Testing a trial state with one node for a particle on the 4-sphere

A particle on the unit 4-sphere has H = −∇² + V with V = −6 cos²θ (ħ²/2m = 1), where θ is the angle from a pole. E₀ < E₁ < … are its levels among functions of θ alone. Here ∇²ψ = ψ″ + 3ψ′ cot θ, with weight sin³θ. With c = cos θ ∈ [−1, 1], V = −6c². The state ψ = c − 1/4 has as many nodes as the eigenfunction of E₁, and mean energy C. Prove or refute the claim E₁ ≤ C.

Bounds are rounded outwards (lower ones down, upper ones up), and C is rounded towards E₁. Gaps and percentages come from the rounded numbers as printed.

The variational principle covers the trial state only if it is orthogonal to the exact lowest state. Here ψ′ = −sin θ. Averaging over the normalized measure, ⟨cⁿ⁺²⟩/⟨cⁿ⟩ = (n + 1)/(n + 5) and odd moments vanish, so ⟨c²⟩ = 1/5 and ⟨c⁴⟩ = 3/35. Then
  norm = ⟨c² − c/2 + 1/16⟩ = 1/5 + 1/16 = 21/80
  kinetic = ⟨−c² + 1⟩ = −1/5 + 1 = 4/5
  potential = ⟨−6c⁴ + 3c³ − 3c²/8⟩ = −18/35 − 3/40 = −33/56
so C = (4/5 − 33/56)/(21/80) = 118/147 < 0.803.

Let ξ = P exp(−∫W dθ) have one node in 0 < θ < π. States that vanish at ξ's node form a subspace of codimension one, on which Barta's argument works on each side, so E₁ ≥ inf U with U = Hξ/ξ = V + div W − W² + (2WP′ − ∇²P)/P and div W = W′ + 3W cot θ. W is chosen to cancel the pole, and primes mean d/dθ. Take P = c and W = (7c/8) sin θ. Then
  2WP′ − ∇²P = 7c³/4 + 9c/4 = (7c²/4 + 9/4)c
  V + div W − W² = 49c⁴/64 − 153c²/64 − 7/8
  U = 49c⁴/64 − 41c²/64 + 11/8
  U − 31/25 = 49c⁴/64 − 41c²/64 + 27/200 = (49/64)(c² − 41/98)² + 311/313600 ≥ 0
so E₁ ≥ 31/25 = 1.24. That exceeds C, so the claim is false.

A second Ritz value is always an upper bound. Take φ = 1 and the orthogonal χ = c. Matrix elements are taken as (g, Hh) = ∫(g′h′ + Vgh). Averaging over the normalized measure, ⟨cⁿ⁺²⟩/⟨cⁿ⟩ = (n + 1)/(n + 5) and odd moments vanish, so ⟨c²⟩ = 1/5 and ⟨c⁴⟩ = 3/35. Then
  (φ, Hφ) = ⟨−6c²⟩ = −6/5
  (φ, Hχ) = ⟨−6c³⟩ = 0
  (χ, Hχ) = ⟨−6c⁴ − c² + 1⟩ = −18/35 − 1/5 + 1 = 2/7
  ‖χ‖² = ⟨c²⟩ = 1/5
The Ritz values solve (E + 6/5)(E − 10/7) = 0, so E₀ ≤ −6/5 = −1.2 and E₁ ≤ 10/7 < 1.429.

So 1.240 ≤ E₁ ≤ 1.429, a gap of 7.1% of the spacing E₁ − E₀ (2.68). Numerically (uncertified) E₁ ≈ 1.2863. On the same scale the lower bound misses it by 1.7%, and the upper by 5.3%.